The monomer–dimer gas on the square-kagome lattice

The infinite square-kagome lattice has sites A to F in each cell (r₁,r₂). The bonds are A–B, A–C, A–D, A–F(0,−1), B–C(1,0), B–E, B–F(0,−1), C–D, C–E(−1,0), D–E, D–F, E–F and their translates, where a bare letter means cell 0. Dimers cover bonds, no two sharing a site, with activity z = 1. Bound the pressure p = lim (ln Z)/N per site.

Bounds are rounded outwards (lower ones down, upper ones up). Gaps and percentages come from the printed numbers.

By Heilmann–Lieb the matching polynomial's roots are real, with squares x ≤ 4(4 − 1) = 12. So p is the mean of g(x) = ½ ln(1 + x), whose derivatives alternate in sign. By Godsil, ⟨xᵏ⟩ counts closed walks of length 2k on the tree of self-avoiding paths.

From A, B, D or E, the paths of 1, 2, … steps number 4, 12, 32, 86, 226, and the closed walks of 2, 4, … steps 4, 4² + 4×3 = 28, 4³ + 2×4×12 + 4×3² + 32 = 228, then 1994 and 18180.
From C or F, the paths of 1, 2, … steps number 4, 12, 32, 88, 228, and the closed walks of 2, 4, … steps 4, 4² + 4×3 = 28, 4³ + 2×4×12 + 4×3² + 32 = 228, then 1996 and 18232.
With four rings of 3 bonds per cell, the mean first departs from that on the tree of all non-reversing paths at k = 3: 232 − 6×4/6 = 228.

For k = 0, 1, …, the moments mₖ = ⟨xᵏ⟩ begin 1, 4, 28, 228, 5984/3, 54592/3, 170632, 1631256. The means of (12 − x)xᵏ begin 8, 20, 108, 2224/3, 17216/3, 47736.

A Gauss, Radau or Lobatto rule replaces the spectrum by a few weighted nodes with the same moments up to order K, fixing none, one or both ends of x's range as nodes. The others are the roots of a polynomial that is orthogonal under the weight which vanishes at those ends. The rule integrates a Hermite interpolant of g, whose remainder has one sign, so rules with a node at 0 give lower bounds and the others upper bounds.
K = 1: Lobatto gives (2/3) g(0) + (1/3) g(12), so p ≥ 0.427.
   Gauss gives g(4), so p ≤ 0.805.
K = 2: Radau gives (3/7) g(0) + (4/7) g(7), so p ≥ 0.594.
   Radau gives (16/19) g(5/2) + (3/19) g(12) ≈ 0.5275 + 0.2025, so p ≤ 0.730.
K = 3: Lobatto gives (29/81) g(0) + (500/891) g(27/5) + (8/99) g(12) ≈ 0 + 0.5208 + 0.1036, so p ≥ 0.624.
   Gauss, from the roots of 3x² − 29x + 32, gives 0.616945 g((29 − √457)/6) + 0.38305 g((29 + √457)/6) ≈ 0.25293 + 0.42908, so p ≤ 0.683.
K = 4: Radau, from the roots of 24x² − 299x + 725, gives (201/725) g(0) + 0.44703 g(3.298) + 0.27573 g(9.161) ≈ 0 + 0.3259 + 0.3196, so p ≥ 0.645.
   Radau, from the roots of 87x² − 707x + 593, gives 0.54373 g(0.9498) + 0.41292 g(7.177) + (201/4637) g(12) ≈ 0.1815 + 0.4338 + 0.0556, so p ≤ 0.671.
K = 5: Lobatto, from the roots of 1779x² − 19524x + 39488, gives 0.24808 g(0) + 0.41344 g(2.674) + 0.31554 g(8.301) + 0.022935 g(12) ≈ 0 + 0.269 + 0.352 + 0.029, so p ≥ 0.650.
   Gauss, from the roots of 603x³ − 9096x² + 33524x − 16892, gives 0.4397 g(0.5966) + 0.3485 g(4.894) + 0.2118 g(9.594) ≈ 0.103 + 0.309 + 0.250, so p ≤ 0.662.
K = 6: Radau, from the roots of 12669x³ − 225672x² + 1134966x − 1399066, gives 0.2069 g(0) + 0.34618 g(1.8304) + 0.27802 g(6.1127) + 0.16889 g(9.8698) ≈ 0 + 0.18009 + 0.27272 + 0.20148, so p ≥ 0.6542.
   Radau, from the roots of 88167x³ − 1204662x² + 3883434x − 1615790, gives 0.4019 g(0.4870) + 0.335023 g(4.18503) + 0.25098 g(8.9914) + 0.01213 g(12) ≈ 0.07973 + 0.27569 + 0.28884 + 0.01556, so p ≤ 0.6599.

Gaps are relative to the last row's midpoint, p ≈ 0.657, and some odd K are skipped.
K | p ≥ | p ≤ | gap/p
6 | 0.6542 | 0.6599 | 0.87%
7 | 0.6552 | 0.6580 | 0.43%
8 | 0.6561 | 0.6575 | 0.21%
10 | 0.65661 | 0.65695 | 0.052%
12 | 0.656726 | 0.656809 | 0.013%
14 | 0.656753 | 0.656776 | 0.0035%
16 | 0.6567606 | 0.6567664 | 0.00088%
These rules and 16 exact moments took 1 s. The Mayer series begins 2 − 7 + 38 − 748/3 ≈ −216.3, with growing terms. Over a range of z, K = 8 gives:
z | p ≥ | p ≤
1/4 | 0.299192 | 0.299201
1/2 | 0.45789 | 0.45805
1 | 0.6561 | 0.6575
2 | 0.8873 | 0.8937
4 | 1.142 | 1.163
10 | 1.502 | 1.558

The covered share of the sites is ρ = ⟨zx/(1 + zx)⟩. Its derivatives in x alternate too, and the rules without the top node are Padé approximants. These are the first few.
ρ ≤ 4z/(1 + 4z) = 0.8000
ρ ≥ 4z/(1 + 7z) = 0.5000
ρ ≤ (12z + 32z²)/(3 + 29z + 32z²) = 0.6875
ρ ≥ (96z + 524z²)/(24 + 299z + 725z²) ≥ 0.5916
ρ ≤ (2412z + 19500z² + 16892z³)/(603 + 9096z + 33524z² + 16892z³) ≤ 0.6455
K = 16 gives 0.626657 ≤ ρ ≤ 0.626715. The Bethe approximation, which ignores rings, gives p ≈ 0.6614, and that lies 0.71% of p above the upper bound. As z → ∞, the upper rule for ½⟨ln x⟩ puts the entropy of close-packed dimers at most 0.2963 per site, where the Brègman–Kahn–Lovász bound ln(4!)/8 is 0.3973.